Closed-form bounds for a benzenoid C₃₃H₁₉ radical of eight rings in the Hubbard model

The molecule is C₃₃H₁₉, with the SMILES [CH]1C=CC=C2C1=CC=C1C=C3C4=CC=CC=C4C4=CC5=CC=CC6=CC=CC(=C65)C4=C3C=C21. Its 33 carbons, numbered in that order, have one π orbital each, and the 40 bonds are 1–2–…–29, 30–31–32–33, 1–6, 5–33, 9–33, 11–31, 12–17, 18–30, 20–29, 24–29 and 28–30. The Hamiltonian is H = −t Σ hᵢⱼ + U Σ nᵢ↑nᵢ↓, where hᵢⱼ = Σσ (c†ᵢσ cⱼσ + h.c.) hops along a bond. Here t = 1 and U = 1, so energies are in units of t.

We bracket E₀, the lowest energy of this finite lattice model with 33 π electrons, from the bond graph and its spectrum. Working figures are rounded, while bounds come from interval arithmetic.

Bounds are rounded outwards (lower ones down, upper ones up), and working figures to the nearest. Gaps and percentages come from the printed bounds.

The graph is bipartite, with the 17 atoms 1, 3, 5, 7, 9, 11, 13, 15, 17, 19, 21, 23, 25, 27, 29, 30 and 32 on one sublattice and 16 on the other, so by Lieb's theorem the ground state has spin 1/2. Its adjacency matrix A has one zero eigenvalue, and the others are ±x, where y = x² solves y¹⁶ − 40y¹⁵ + 719y¹⁴ − … + 7532 = 0. So x = 2.6263, 2.4263, 2.2765, 1.9508, 1.8180, 1.7362, 1.5466, 1.4142, 1.2756, 1.2309, 1.0837, 1, 0.9125, 0.7938, 0.6660 and 0.5412. Dropping the repulsion gives E₀ ≥ −2Σx ≥ −46.598.

At half filling the repulsion equals 0.5Σ(nᵢ − 1)². Give each atom all of its repulsion and half of each hop. Its d neighbours act as one orbital with hopping √d/2, so that star's lowest energy is 0.25 − √(0.0625 + d). With 19 of degree 2 and 14 of degree 3, E₀ ≥ −19×1.1862 − 14×1.5000 = −43.5378.

Langer and Mattis's bound splits H − 8.25 by spin, into two copies of Tσ + 0.25Σsᵢ(nᵢσ − ½), where Tσ is one spin's hopping and sᵢ = 2nᵢ,−σ − 1 = ±1 is conserved. With s the diagonal matrix of those signs, each is at least −½tr√(A² + 0.0625 − 0.25(As + sA)). Changing sign on one sublattice reverses only the last term, so by concavity it can be dropped:
E₀ ≥ 8.25 − tr√(A² + 0.0625) ≈ 8.25 − 2(2.6382 + 2.4391 + 2.2902 + 1.9668 + 1.8351 + 1.7541 + 1.5667 + 1.4361 + 1.2999 + 1.2560 + 1.1122 + 1.0308 + 0.9461 + 0.8322 + 0.7114 + 0.5962) − 0.25 = −39.4222, and the certified bound is E₀ ≥ −39.423.

Counting closed walks avoids the eigenvalues. From tr A² = 80, Jensen's inequality gives E₀ ≥ 8.25 − 33√(80/33 + 0.0625) ≥ −43.790. The graph has 40 bonds, 61 two-bond paths, 95 three-bond paths, 14 three-armed stars and eight 6-cycles, so tr A⁴ = 2×40 + 4×61 = 324 and tr A⁶ = 2×40 + 12×61 + 6×95 + 12×14 + 12×8 = 1646. The Gauss rule with these moments of y = x² has nodes at the roots of 2146y² − 14199y + 13352, 1.1351 and 5.4814, with weights 23.2119 and 9.7881. It can only overestimate √(y + 0.0625), whose fourth derivative is negative, so E₀ ≥ −40.199, which recovers 82% of the 4.367 that Jensen lost.

For upper bounds, let the two spins fill the negative levels of −A with opposite staggered potentials ±Δ. At Δ = 0.05, with ω = √(x² + Δ²), each eigenvalue ±x contributes −x²/ω to the hopping energy and Δ/ω to the total staggered moment.

x | eigenvalues | ω | x²/ω | Δ/ω
2.6263 | 2 | 2.6268 | 2.6258 | 0.0190
2.4263 | 2 | 2.4268 | 2.4258 | 0.0206
2.2765 | 2 | 2.2770 | 2.2760 | 0.0220
1.9508 | 2 | 1.9514 | 1.9502 | 0.0256
1.8180 | 2 | 1.8187 | 1.8173 | 0.0275
1.7362 | 2 | 1.7369 | 1.7355 | 0.0288
1.5466 | 2 | 1.5474 | 1.5458 | 0.0323
1.4142 | 2 | 1.4151 | 1.4133 | 0.0353
1.2756 | 2 | 1.2766 | 1.2746 | 0.0392
1.2309 | 2 | 1.2319 | 1.2299 | 0.0406
1.0837 | 2 | 1.0849 | 1.0825 | 0.0461
1.0000 | 2 | 1.0012 | 0.9988 | 0.0499
0.9125 | 2 | 0.9139 | 0.9111 | 0.0547
0.7938 | 2 | 0.7954 | 0.7922 | 0.0629
0.6660 | 2 | 0.6679 | 0.6641 | 0.0749
0.5412 | 2 | 0.5435 | 0.5389 | 0.0920
0.0000 | 1 | 0.0500 | 0.0000 | 1.0000

The hopping energy is −46.5636, and the moment per atom is m = 0.07099. Each atom's double occupancy is (1 − mᵢ²)/4, and uneven moments only lower the total, so this spin-density wave's repulsion is at most 8.25(1 − m²) ≈ 8.2084, and E₀ ≤ −38.355. A self-consistent unrestricted determinant reaches −38.388, with |n↑ − n↓| = 0.22 (19), 0.20 (21, 23), 0.17 (25, 27), 0.14 (30), 0.05 (32), 0.04 (22, 26), 0.03 (18, 20, 24, 28), 0.02 (7, 9, 11), 0.01 (1, 3, 5, 8, 10, 12, 13, 14, 15, 16, 17, 29, 31, 33) and 0.003 (2, 4, 6) on the atoms in brackets.

A product of singlets puts the six-electron ground state on the hexagons {1, 2, 3, 4, 5, 6}, {9, 10, 11, 31, 32, 33}, {12, 13, 14, 15, 16, 17} and {18, 19, 20, 28, 29, 30} (at most −6.6011 each) and the two-electron one on 7–8, 22–23, 24–25 and 26–27 (0.5 − √4.25 = −1.5616 each), and leaves one electron on atom 21. The other 12 bonds average to zero, so E₀ ≤ −32.650.

With the unrestricted determinant, −39.423 ≤ E₀ ≤ −38.388, a gap of 2.7% of that state's binding energy from separate atoms. Redoing the closed-form constructions at other U gives:

U | E₀ ≥ | ≤ spin-density wave | ≤ product of singlets | gap to the best of these
0.5 | −42.807 | −42.476 | −36.163 | 0.78%
2 | −33.744 | −30.170 | −26.581 | 12%
4 | −25.661 | −18.308 | −17.988 | 40%
8 | −16.721 | −9.758 | −10.080 | 66%
16 | −9.450 | −4.968 | −5.226 | 81%